Extended Bose–Hubbard model on the face-centred cubic lattice at fixed chemical potential: moment bootstrap

Each site of the infinite face-centred cubic lattice holds any number of bosons, n = b†b. A site has 12 neighbours.
H = −Σ_⟨ij⟩ (b_i†b_j + h.c.) + Σ_⟨ij⟩ n_i n_j + 15 Σ n_i(n_i − 1) − 26 Σ n_i.
Bound e, the lowest energy per site over all particle numbers.

Bounds and proved ranges are rounded outwards (lower ends down, upper ends up). Gaps come from the rounded bounds.

For a first lower bound, dropping (b_i − b_j)†(b_i − b_j) ≥ 0 and n_i n_j ≥ 0 from every bond leaves 15n(n − 1) − 38n on each site. For n = 0, 1, 2, … this convex function starts 0, −38, −46, −24, 28, so e ≥ −46.

Trial states give the upper bounds −23.76 from a mean-field product with ⟨n⟩ = 1.13 and |⟨b⟩| = 0.91; −23.82 from a product of clusters of 4 sites.

The bootstrap works with the moments of a large periodic lattice's ground state, which stays a ground state when averaged over the space group, complex conjugation and the global phase. Let 1 be a neighbour of site 0, and average over the choices. Then
e = −26⟨n⟩ + 15⟨b†²b²⟩ − 12⟨b₀†b₁⟩ + 6⟨n₀n₁⟩.
Minimizing this under constraints that the ground state obeys gives a lower bound. For any operators O, the matrix ⟨O†O′⟩ is positive (positivity), and ⟨[H, O]⟩ = 0 (stationarity). As no O can lower the energy, the matrix G(O, O′) = ½⟨O†[H, O′] + O′†[H, O]⟩ is positive too (stability). For example,
G(b, b) = 26⟨n⟩ − 30⟨b†²b²⟩ + 12⟨b₀†b₁⟩ − 12⟨n₀n₁⟩
G(b†, b†) = −26 + 46⟨n⟩ + 30⟨b†²b²⟩ − 12⟨b₀†b₁⟩ + 12⟨n₀n₁⟩
G(n, n) = 12⟨b₀†b₁⟩
G(b², b²) = 22⟨b†²b²⟩ − 60⟨b†³b³⟩ + 24⟨b₀†²b₀b₁⟩ − 24⟨b₀†²b₁†b₀²b₁⟩
G(b†b², b†b²) = −4⟨b†²b²⟩ − 64⟨b†³b³⟩ − 30⟨b†⁴b⁴⟩ + 24⟨b₀†²b₀b₁⟩ − 12⟨b₀†²b₁†b₀²b₁⟩ + 12⟨b₀†³b₀²b₁⟩ − 12⟨b₀†³b₁†b₀³b₁⟩
G(b†², b†²) = −44 + 320⟨n⟩ + 338⟨b†²b²⟩ + 60⟨b†³b³⟩ − 48⟨b₀†b₁⟩ + 96⟨n₀n₁⟩ − 24⟨b₀†²b₀b₁⟩ + 24⟨b₀†²b₁†b₀²b₁⟩
G(b, b†b²) = −4⟨b†²b²⟩ − 30⟨b†³b³⟩ + 12⟨b₀†²b₀b₁⟩ − 12⟨b₀†²b₁†b₀²b₁⟩

The first rung is positivity for the operators 1, b₀², b₀³, and b, b† and n on site 0 and its 12 neighbours. Later rungs add stationarity and stability, which grow with the moments in use, and these groups of operators with their adjoints (not counting any that the first rung has):
hops (24 operators): b_i†b_j, n_j on bonds at site 0
cubics (122 operators): b_i, n_i b_i, n_i b_j, b_i†b_j² on the hops' bonds
pairs (49 operators): b_i², b_i b_j there
quartics (73 operators): b_i†²b_i², b_i†²b_i b_j, n_i n_j there
integers: ⟨O†(n₀ − m)(n₀ − m − 1)O′⟩ is positive, for m = 0…3 and O of degree 2 or less
Each dual certificate is checked in interval arithmetic. Its residual is controlled by a priori bounds ⟨b†ᵏbᵏ⟩ ≤ 2.3, 2.9, 2.6, 1.9, … for k = 1, 2, …, which follow from G(bᵏ, bᵏ) ≥ 0.

Each row keeps the earlier constraints. Where there was a choice, the first column shows the gap that each candidate would leave, and the best was taken. Gaps to −23.82 are relative to the size of the best trial state's hopping energy, which is 9.94.
gap if added | added | moments | largest matrix | e ≥ | gap | seconds (other candidates excluded)
– | first rung | 11 | 14 | −33.45 | 97% | 0.03
– | stationarity and stability | 38 | 14 | −33.45 | 97% | 0.04
hops 20%, cubics 23%, pairs 97%, quartics 82%, integers 82% | hops | 176 | 38 | −25.77 | 20% | 0.3
cubics 12%, pairs 14%, quartics 9.1%, integers 19% | quartics | 429 | 111 | −24.72 | 9.1% | 3
cubics 7.5%, pairs 8.8%, integers 8.7% | cubics | 1442 | 111 | −24.57 | 7.5% | 68
pairs 7.5%, integers 7.4% | integers | 1442 | 111 | −24.56 | 7.4% | 83
– | pairs | 1444 | 111 | −24.55 | 7.3% | 89
The last rung has 31 stationarity equations. Its gap is 14% without stability, 11% without hops, 8.4% without cubics, 8.4% without quartics, 7.5% without integers, 7.4% without pairs and still 7.3% without stationarity.

Some optimal moments of the first and last rungs follow. They are uncertified, and quantities at an optimum use their unrounded values. Extremizing a moment on the last rung, with the energy held below the best trial state's, proves a range for it. A dash marks a first-rung moment that isn't in e, or a range that wasn't calculated.
moment | first rung | last rung | proved range
⟨n⟩ | 1.26 | 1.14 | 1.04 to 1.22
⟨b†²b²⟩ | 0.33 | 0.52 | 0.31 to 0.66
⟨b₀†b₁⟩ | 1.26 | 0.86 | 0.63 to 0.95
⟨n₀n₁⟩ | 1.592 | 1.272 | –
⟨b†³b³⟩ | – | 0.081 | –
At the last optimum, G(b, b†b²)² ≤ G(b, b) G(b†b², b†b²) reads 2.84² ≤ 9.05 × 3.19. The density is strictly between 1 and 2, which excludes a Mott insulator of integer filling. In all, −24.55 ≤ e ≤ −23.82. Fitted to the last rung's moments, the operator A ≈ b₀ + 1.34n₀b₀ − 0.12 Σ_j b_j + 0.023n₀ Σ_j b_j − 0.094 Σ_j n_j b_j has ⟨A†A⟩ = 0.0035 before rounding, against 1.1 for its first term alone, so its square is a nearly tight constraint.

With stationarity, stability, hops, quartics and cubics added, at other chemical potentials:
coefficient of Σ n | e ≥ | trial state's e | ⟨n⟩
−11 | −10.12 | −9.46 | 0.67 to 0.88
−37/2 | −16.68 | −15.97 | 0.85 to 1.06
−67/2 | −33.83 | −33.00 | 1.21 to 1.42
−41 | −44.48 | −43.56 | 1.40 to 1.61